Moment hierarchy for the spin-3/2 Heisenberg model on the line graph of the Cairo pentagonal lattice, J = (0.8, 0.6, 0.3, 1)

Spins 3/2 sit on the infinite line graph of the Cairo pentagonal lattice (a site on each of its bonds, with two sites joined if those bonds meet). Its 2D cell has ten sites (A1 to A8, B1, B2), and B2(−1,0) is B2 shifted by (−1,0) cells. Each cell's 24 bonds form four symmetry classes:
class 1, J₁ = 0.8: A1–A5, A1–A8, A2–A3, A2–A6, A3–A4, A4–A6, A5–A7, A7–A8 (making squares)
class 2, J₂ = 0.6: A1–A7, A2–A4, A3–A6, A5–A8 (making dimers)
class 3, J₃ = 0.3: A1–B1, A2–B1, A3–B2(−1,0), A4–B1(0,−1), A5–B2, A6–B2, A7–B1(1,0), A8–B2(0,1) (making four-arm stars)
class 4, J₄ = 1: A1–A2, A3–A5(−1,0), A4–A7(−1,−1), A6–A8(0,−1) (making dimers)
H = Σ J Sᵢ·Sⱼ counts each bond once, with ħ = 1. Bound the ground-state energy per site, e.

Bounds and proved ranges are rounded outwards (lower ends down, upper ends up), and a tiny safety margin can shift even round values. Gaps and percentages come from the printed numbers.

Let c₁, c₂, c₃, c₄ be the means of ⟨S·S⟩ over each class. Then e = 0.64 c₁ + 0.24 c₂ + 0.24 c₃ + 0.4 c₄. Adding angular momenta shows c₄ ≥ −15/4 on a bond, 2c₁ + c₄ ≥ −33/4 on a three-arm star (A1, A2, A5, A8), 2c₃ + c₄ ≥ −21/4 on a triangle (A1, A2, B1) and 4c₁ + 2c₂ ≥ −15/2 on a tetrahedron (A1, A5, A7, A8). Multiplying by 0.2, 0.08, 0.12 and 0.12 and summing gives e ≥ −2.9400.

Any state bounds e from above. These repeat a unit along the given cell vectors, perhaps with commuting or disjoint gates on top, so that interval arithmetic can evaluate them on the infinite lattice.
optimized unit | repeated by | e ≤
ten unentangled spins | (1,0) (0,1) | −1.8404
ten spins with 24 commuting gates exp(−iθSᶻSᶻ), one a bond, in local axes | (1,0) (0,1) | −2.1598
one 8-site and two 1-site clusters | (1,0) (0,1) | −2.1279
two 8-site and four 1-site clusters joined by four 2-site gates | (1,1) (1,−1) | −2.1974

The matrix ⟨P†Q⟩ over any list of operators is positive semidefinite in every state. A ground state averaged over symmetries keeps its energy, so entries can be equated under translations and 8 point operations, and many vanish or coincide by spin symmetries and time reversal. Optimizing over the remaining entries, or moments, is a semidefinite program, whose dual certificate is verified in interval arithmetic. Lists are centred on A1 and B1, with 1 included, and reach is the sum of an operator's sites' distances from the centre, in bonds. For example, with A1, A5, A7 as sites 0 to 2, the matrix's real part, summed over components, includes
P \ Q | S₀ | S₁ | S₂ | iS₀×S₁ | iS₀×S₂
S₀ | 15/4 | c₁ | c₂ | −c₁ | −c₂
S₁ | c₁ | 15/4 | c₁ | c₁ | 0
S₂ | c₂ | c₁ | 15/4 | 0 | c₂
iS₀×S₁ | −c₁ | c₁ | 0 | 225/16 − c₁ − ⟨(S₀·S₁)²⟩ | (15/4)c₁ − Re⟨(S₀·S₁)(S₀·S₂)⟩
iS₀×S₂ | −c₂ | 0 | c₂ | (15/4)c₁ − Re⟨(S₀·S₁)(S₀·S₂)⟩ | 225/16 − c₂ − ⟨(S₀·S₂)²⟩

rung | operators added (how many at each centre) | moments | e ≥ | relative gap to −2.1974 | uncertified c₁, c₂, c₃, c₄ | seconds
1 | Sᵢ to reach 1 (6+5) | 12 | −3.0676 | 40% | −3.75, 3.75, −0.56, −3.58 | <0.1
2 | Sᵢ to reach 3 (34+33) | 92 | −3.0676 | 40% | −3.75, 3.75, −0.56, −3.58 | <0.1
3 | Sᵢ·Sⱼ on bonds to reach 3 (20+18) | 200 | −3.0676 | 40% | −3.75, 3.75, −0.56, −3.58 | <0.1
4 | Sᵢ×Sⱼ on bonds to reach 3 (20+18) | 378 | −2.3586 | 7.3% | −2.31, 1.59, −0.55, −2.83 | 0.1
5 | rank-2 SᵢSⱼ on bonds to reach 3 (20+18) | 378 | −2.3586 | 7.3% | −2.31, 1.59, −0.55, −2.83 | 0.1
6 | products of spins two steps apart to reach 2 (51+48) | 920 | −2.3402 | 6.5% | −2.30, 1.59, −0.55, −2.79 | 0.4
7 | three-spin products to reach 2 (40+24) | 1324 | −2.3317 | 6.1% | −2.30, 1.59, −0.51, −2.80 | 0.8
8 | Sᵢ to reach 4 (60+61); Sᵢ×Sⱼ on bonds to reach 5 (52+52); three-spin products to reach 3 (88+72) | 4394 | −2.3161 | 5.4% | −2.30, 1.62, −0.49, −2.79 | 17
Rank 2 is the symmetric traceless part of the tensor product, and pairs two steps apart get all three products. Three-spin products live on connected triples, as Sᵢ(Sⱼ·Sₖ) and Sᵢ·(Sⱼ×Sₖ). The levels of a bond require −c₂ ≥ −2.25, but rungs 1, 2 and 3 have −3.75, −3.75 and −3.75. Rung 4 has −1.59.

Starting from rung 7's −2.3317, each group of operators is either dropped or extended by one shell, and the extensions' gains were used to choose rung 8:
operators | e ≥ if dropped | next reach (how many) | moments | e ≥ if extended
Sᵢ | −2.3920 | 4 (60+61) | 2074 | −2.3273
Sᵢ·Sⱼ on bonds | −2.3466 | 4 (29+32) | 1480 | −2.3316
Sᵢ×Sⱼ on bonds | −2.3824 | 4 (29+32) | 1636 | −2.3306
rank-2 SᵢSⱼ on bonds | −2.3317 | 4 (29+32) | 1792 | −2.3317
products of spins two steps apart | −2.3458 | 3 (114+96) | 2225 | −2.3294
three-spin products | −2.3402 | 3 (88+72) | 2584 | −2.3237
Dropping Sᵢ costs most, 0.0603 or 45% of that rung's gap. Of the extensions that were run, that of three-spin products gains most, 0.008 or 6.0% of that rung's gap.

Rung 8 raises the −2.9400 worked out above to −2.3161, with a separate certificate that isn't printed. So −2.3161 ≤ e ≤ −2.1974, which is 0.3570 to 0.4757 below the unentangled state's −1.8404. Diagonalizing 10 sites with periods (1,0) (0,1) gives an uncertified −2.3666, which the lower bound rules out for the infinite lattice. Minimizing and maximizing a mean under rung 7 and e ≤ −2.1974 bounds it too.
symmetry-averaged mean | rung 8, uncertified | best trial state | proved range
c₁ | −2.299 | −2.254 | −2.797 to −1.017
c₂ | 1.623 | 1.738 | −0.861 to 2.241
c₃ | −0.494 | −0.249 | not run
c₄ | −2.789 | −2.781 | −3.402 to −1.778
S·S on A1–B2 (2 steps) | 0.368 | not run | −0.780 to 1.008
S·S on A1–A4(0,1) (2 steps) | −1.390 | not run | −2.570 to 1.330
S·S on A1–A5(−1,0) (3 steps) | −1.671 | not run | −2.518 to 0.224
S·S on A1–A3(0,1) (3 steps) | 1.308 | not run | not run
S·S on A1–B2(−1,1) (4 steps) | 0.341 | not run | not run

At other values of the spin S, rung 7 and a state with commuting gates, its repeating unit and angles chosen afresh for each row, give these bounds, beside the rung's uncertified means, all divided by S²:
S | e/S² ≥ | e/S² ≤ | relative gap | c₁ | c₂ | c₃ | c₄ | S·S on A1–B2
1/2 | −1.4996 | −1.2962 | 16% | −1.09 | 0.28 | −0.24 | −2.03 | 0.01
1 | −1.1545 | −1.0361 | 11% | −1.03 | 0.56 | −0.26 | −1.42 | 0.18
2 | −0.9792 | −0.9231 | 6.1% | −1.02 | 0.78 | −0.21 | −1.16 | 0.17
5/2 | −0.9456 | −0.9014 | 4.9% | −1.02 | 0.83 | −0.20 | −1.12 | 0.17
3 | −0.9236 | −0.8871 | 4.1% | −1.01 | 0.86 | −0.19 | −1.09 | 0.16